Is there a complete gap above band 2 of a tetragonal lattice with space group P4̄n2?

An atom in the infinite continuum has H = −∇² + V with

V = −0.8 (cos x cos z + cos y cos z) + (cos x sin z − cos y sin z) + 1.5 sin x sin y sin z.

The coordinates are the phases bᵢ·r of the cell's reciprocal basis, so ∇² = ∂x² + ∂y² + 0.75∂z², with energies in units of ħ²b₁²/2m. Reciprocal vectors G = (h, j, l) have integer entries, and |G|² = h² + j² + 0.75l². Bound Δ = min E₃(k) − max E₂(k), over the whole Brillouin zone of the primitive cell.

Bounds are rounded outwards (lower ones down, upper ones up), and squared distances are rounded up. Percentages and bounds on Δ come from the printed numbers, unless marked “before rounding” or “by slope”.

Term by term V ≥ −(0.8×2 + 1×2 + 1.5×1) = −5.1, and subdividing the cell proves V ≥ v = −2.17. Treated as separate oscillators (uncertified), the wells give no gap above band 2, to the digits shown.

well at (in units of π) | per primitive cell | V | curvatures κ | quanta √(2κ) | lowest level
(1.27, 0.27, 1/2) | 4 | −2.17 | 0.833, 1.12, 2.67 | 1.29, 1.50, 2.31 | 0.38
(0, 0, 0) | 2 | −1.60 | 0.800, 0.800, 1.20 | 1.26, 1.26, 1.55 | 0.44

Symmetry and time reversal leave 1/16 of the zone, a polyhedron with corners Γ = (0, 0, 0), Z = (0, 0, 1/2), X = (1/2, 0, 0), R = (1/2, 0, 1/2), M = (1/2, 1/2, 0) and A = (1/2, 1/2, 1/2), where |k|² ≤ 11/16. Plane waves up to a cutoff give upper bounds. On the rest H(k) ≥ d(G) = (|G| − |k|max)² − 2.17. If every d exceeds 0.5, subtracting Σ V|G⟩⟨G|V/(d − 0.5) over them (Schur) gives a lower matrix, whose levels below 0.5 are lower bounds at every k. Where a coarse search puts the edges, the two matrices give:

G² up to | waves | least d | E₂ at Γ | E₃ at A
3 | 29 | (√4 − 0.829)² − 2.17 ≈ −0.8 | ≤ −0.0009, no lower bound | ≤ 0.0382, no lower bound
5.75 | 81 | (√6.75 − 0.829)² − 2.17 ≈ 1.0 | [−0.1443, −0.1144] | [−0.1970, −0.0503]
9.75 | 147 | (√10 − 0.829)² − 2.17 ≈ 3.3 | [−0.1211, −0.1177] | [−0.0883, −0.0834]
14.75 | 277 | (√15.75 − 0.829)² − 2.17 ≈ 7.7 | [−0.118849, −0.118794] | [−0.08578, −0.08545]
20 | 455 | (√20.75 − 0.829)² − 2.17 ≈ 11.7 | [−0.1188210, −0.1188186] | [−0.0856685, −0.0856634]

With 455 waves, the symmetry points and corners show that Δ ≤ −0.0856 + 0.1189 = 0.0333:

k | levels for V = 0 | lower bands, roughly | E₂ | E₃
Γ | 0, 3/4 (×2) | −0.493 | [−0.1189, −0.1188] | [0.1368, 0.1369]
Z | 3/16 (×2), 19/16 (×8) | −0.364 | [−0.3644, −0.3643] | [0.4420, 0.4421]
X | 1/4 (×2), 1 (×4) | −0.312 | [−0.3122, −0.3121] | [0.2077, 0.2078]
R | 7/16 (×4) | −0.286 | [−0.2861, −0.2860] | [0.1105, 0.1107]
M | 1/2 (×4) | −0.187 | [−0.1867, −0.1866] | [−0.0328, −0.0327]
A | 11/16 (×8) | −0.177 | [−0.1775, −0.1774] | [−0.0857, −0.0856]

In between, use that H(k) − |k|² is affine in k. Cut the domain into eight cells and freeze the two lowest states of each centre. Their top Ritz value is at least E₂ and convex in k, so the corners prove E₂ ≤ 0.0072:

corners (worst 6 cells) | top Ritz value there
Γ, X, (1/4, 1/4, 0), (1/4, 1/4, 1/4) | 0.0072, −0.1621, −0.1230, −0.1351
Γ, X, (1/4, 0, 1/4), (1/4, 1/4, 1/4) | 0.0058, −0.1401, −0.1960, −0.1533
Γ, Z, R, (1/4, 1/4, 1/4) | 0.0056, −0.2985, −0.1533, −0.1615
(1/4, 1/4, 1/4), X, M, A | −0.1106, −0.2020, −0.1089, −0.0180
(1/4, 1/4, 1/4), Z, R, A | −0.1725, −0.2547, −0.2054, −0.0234
(1/4, 1/4, 1/4), X, R, A | −0.1341, −0.1840, −0.2225, −0.0290

For E₃, cut the domain afresh, and in each cell add to the lower matrix a large multiple of the projector on the centre's two lowest states. That has rank two, so the least eigenvalue μ is still at most E₃. For any point c, μ − |k − c|² is concave in k, so its least value at the corners bounds the whole cell. With rounded entries this gives E₃ ≥ −0.1418:

corners (worst 6 cells) | μ there | c | squared distance to c | least difference
(1/4, 1/4, 1/4), X, R, A | 0.0231, 0.1524, 0.0701, −0.1197 | (0.5, 0.41, 0.41) | 0.1073, 0.2942, 0.1742, 0.0142 | −0.1418
(1/4, 1/4, 1/4), (1/2, 1/4, 1/4), M, A | 0.0447, 0.0206, −0.0726, −0.1062 | (0.5, 0.5, 0.29) | 0.1262, 0.0637, 0.0631, 0.0331 | −0.1393
(1/4, 1/4, 1/4), Z, R, A | 0.0617, 0.3781, 0.0486, −0.1242 | (0.5, 0.42, 0.5) | 0.1383, 0.4264, 0.1764, 0.0064 | −0.1306
(1/4, 1/4, 1/4), X, M, (1/2, 1/4, 1/4) | −0.0027, 0.1903, −0.0860, 0.0362 | (0.44, 0.44, 0.06) | 0.0993, 0.1999, 0.0099, 0.0668 | −0.1020
(1/4, 1/4, 0), X, M, (1/4, 1/4, 1/4) | 0.0106, 0.1709, −0.0905, 0.0115 | (0.45, 0.45, 0.05) | 0.0819, 0.2069, 0.0069, 0.1100 | −0.0985
Γ, Z, R, (1/4, 1/4, 1/4) | 0.0664, 0.4172, 0.0117, 0.0639 | (0.28, 0, 0.28) | 0.1372, 0.1147, 0.0847, 0.0641 | −0.0730

Conversely, E₂ ≥ −0.118821 at Γ and E₃ ≤ −0.0856634 at A, so Δ ≤ 0.0331576. The slack is the distance to that, as a share of its size. Now bisect the worst cell repeatedly, each half keeping its parent's bound if that is better. Here the corner values and distances aren't rounded. For comparison, the last column uses only that √(E + 2.17) has slope at most 1 in k, with at least as many cells.

cells | max E₂ ≤ | min E₃ ≥ | Δ ≥ | slack | time | Δ ≥, by slope
3 + 3 | 0.1318 | −0.2180 | −0.3498 | 1155% | 1.9 s | −2.4437
8 + 8 | 0.0072 | −0.1378 | −0.1450 | 537% | 7.3 s | −1.7980
40 + 40 | −0.1005 | −0.0941 | 0.0064 | 81% | 42 s | −0.9584
200 + 200 | −0.118750 | −0.085682 | 0.033068 | 0.27% | 210 s | −0.4410

So 0.033068 ≤ Δ ≤ 0.0331576, and the gap is complete. Before rounding, the cutoff's uncertainty in the two levels behind the upper bound makes up 8.2% of this interval. Discarding the cells whose bounds rule them out puts the maximum within 0.098 of Γ and the minimum within 0.024 of A, up to symmetry, so the gap is indirect.

The same proof at other depths gives:

V scaled by | max E₂ | min E₃ | Δ
0.25 | [0.6362, 0.6380] | [0.4529, 0.4550] | [−0.1851, −0.1812]
0.5 | [0.4192, 0.4194] | [0.3269, 0.3289] | [−0.0925, −0.0903]
0.75 | [0.1628, 0.1630] | [0.1365, 0.1373] | [−0.0265, −0.0255]
1 | [−0.118821, −0.118750] | [−0.085682, −0.0856634] | [0.033068, 0.0331576]

The gap opens between 0.75 and 1 times this depth.